Ten quantum particles joined as a tree with five leaves: bounds from springs

Ten distinguishable particles of mass 1, except that number 9 has mass 2, move in the two-dimensional continuum at zero total momentum. They are bonded along 1–2, 1–3, 2–6, 2–10, 3–4, 3–5, 6–7, 6–9, 7–8, and H = Σpᵢ²/2mᵢ + Σ_bonds v(r), with ħ = 1. Bound the ground-state energy E for v = −1/r and v = r⁴.

Bounds are rounded outwards (lower ones down, upper ones up), and the constants in their formulas in the safe direction. Percentages come from the printed numbers.

If the kinetic energy is at least Σap², with each p conjugate to its bond, then E is at least the sum of the lowest levels e(a) of ap² + v. The naive split divides each particle's 1/2m equally among its bonds. Any springs kr²/2 on the bonds give a split that wastes nothing: if their ground state has ⟨r²⟩ = D on a bond, then a = kD²/2 and p = Σₗ⟨rₗ·r⟩pₗ/⟨r²⟩ (optimized Hall–Post). In the tables D, a and e are rounded down in turn, and sums count each bond of a row. For k = 1 the normal modes' z = ω² solve (z − 1)(2z⁸ − 33z⁷ + 217z⁶ − 728z⁵ + 1328z⁴ − 1305z³ + 649z² − 147z + 11) = 0, and are 0.141, 0.424, 0.505, 1, 1.49, 2.03, 3.17, 4.05, 4.69, so Σω = ΣD ≈ 11.34.
bonds | naive a | D | a
1–2 | 1/4 + 1/6 = 5/12 | 1.23260 | 0.75965
1–3 | 1/4 + 1/6 = 5/12 | 1.24316 | 0.77272
2–6 | 1/6 + 1/6 = 1/3 | 1.18922 | 0.70712
2–10 | 1/6 + 1/2 = 2/3 | 1.32253 | 0.87454
3–4, 3–5 | 1/6 + 1/2 = 2/3 | 1.32779 | 0.88151
6–7 | 1/6 + 1/4 = 5/12 | 1.24814 | 0.77892
6–9 | 1/6 + 1/4 = 5/12 | 1.09562 | 0.60019
7–8 | 1/4 + 1/2 = 3/4 | 1.35424 | 0.91698

For v = −1/r, scaling gives e(a) = −1/a. The best springs obey k ∝ 1/D^(3/2), solved by iteration (0.1 s) and rounded.
bond | naive e | e at k = 1 | tuned k | D | a | e
1–2 | −2.4000 | −1.3164 | 0.57 | 1.6393 | 0.7658 | −1.3059
1–3 | −2.4000 | −1.2942 | 0.52 | 1.7359 | 0.7834 | −1.2765
2–6 | −3.0000 | −1.4142 | 0.68 | 1.4558 | 0.7205 | −1.3880
2–10 | −1.5000 | −1.1435 | 0.41 | 2.0331 | 0.8473 | −1.1803
3–4 (×2) | −1.5000 | −1.1345 | 0.38 | 2.1400 | 0.8701 | −1.1493
6–7 | −2.4000 | −1.2839 | 0.55 | 1.6720 | 0.7687 | −1.3009
6–9 | −2.4000 | −1.6662 | 1 | 1.1244 | 0.6321 | −1.5821
7–8 | −1.3334 | −1.0906 | 0.36 | 2.2272 | 0.8928 | −1.1201
Summing over bonds gives E ≥ −18.4334 (naive), −11.4780 (k = 1) and −11.4524 (tuned k). Parabolas α + 0.496 kr²/2 that touch v lie above it, so envelope theory gives Σα + Σω ≤ −8.5904 + 8.1331 × √0.496, and E ≤ −2.8624. A Gaussian with variances sD has ⟨H⟩ ≤ 2.0333/s − 8.5522/√s, so E ≤ −8.9927 at s = 0.226. Write it as exp(−ρ²/4s). Any function of this hyperradius ρ sees at most −0.45185∇² − 34.747/ρ in 18 dimensions, the operator that reproduces those terms, so E ≤ −9.2457. On a tree, a product of two-body ground states has no cross terms, so E ≤ 8 e(1) + e(3/4) ≤ −9.3333.
Thus −11.4524 ≤ E ≤ −9.3333. Relative to the best upper bound, the three splits fall short by 98%, 23% and 23%, and the envelope misses by 69%. Tuning the springs closes 1% of the gap left at k = 1.

For v = r⁴, scaling gives e(a) ≥ 2.34482 a^(2/3). The best springs obey k ∝ D, solved by iteration (0.1 s) and rounded.
bond | naive e | e at k = 1 | tuned k | D | a | e
1–2 | 1.308 | 1.95217 | 0.94 | 1.27105 | 0.75931 | 1.95159
1–3 | 1.308 | 1.97450 | 0.94 | 1.27992 | 0.76995 | 1.96978
2–6 | 1.127 | 1.86110 | 0.92 | 1.23860 | 0.70569 | 1.85859
2–10 | 1.789 | 2.14435 | 0.98 | 1.33844 | 0.87779 | 2.14966
3–4 (×2) | 1.789 | 2.15572 | 0.99 | 1.33574 | 0.88317 | 2.15843
6–7 | 1.308 | 1.98504 | 0.95 | 1.28232 | 0.78106 | 1.98868
6–9 | 1.308 | 1.66840 | 0.86 | 1.17583 | 0.59450 | 1.65784
7–8 | 1.935 | 2.21317 | 1 | 1.35625 | 0.91970 | 2.21755
Summing over bonds gives E ≥ 13.661 (naive), 18.11017 (k = 1) and 18.11055 (tuned k). Parabolas α + 3.09 kr²/2 that touch v lie below it, so envelope theory gives Σα + Σω ≥ −4.880 + 11.079 × √3.09, and E ≥ 14.595. A Gaussian with variances sD has ⟨H⟩ ≤ 2.7699/s + 120.12 s², so E ≤ 18.392 at s = 0.226. Functions of its hyperradius see at most −0.61554∇² + 0.33367 ρ⁴ in 18 dimensions, so E ≤ 18.332. On a tree, a product of two-body ground states has no cross terms, so E ≤ 8 e(1) + e(3/4) ≤ 20.695, as e(1) ≤ 2.34483.
Thus 18.11055 ≤ E ≤ 18.332. Relative to the best upper bound, the three splits fall short by 25%, 1.2% and 1.2%, and the envelope misses by 20%. Tuning the springs closes under 1% of the gap left at k = 1.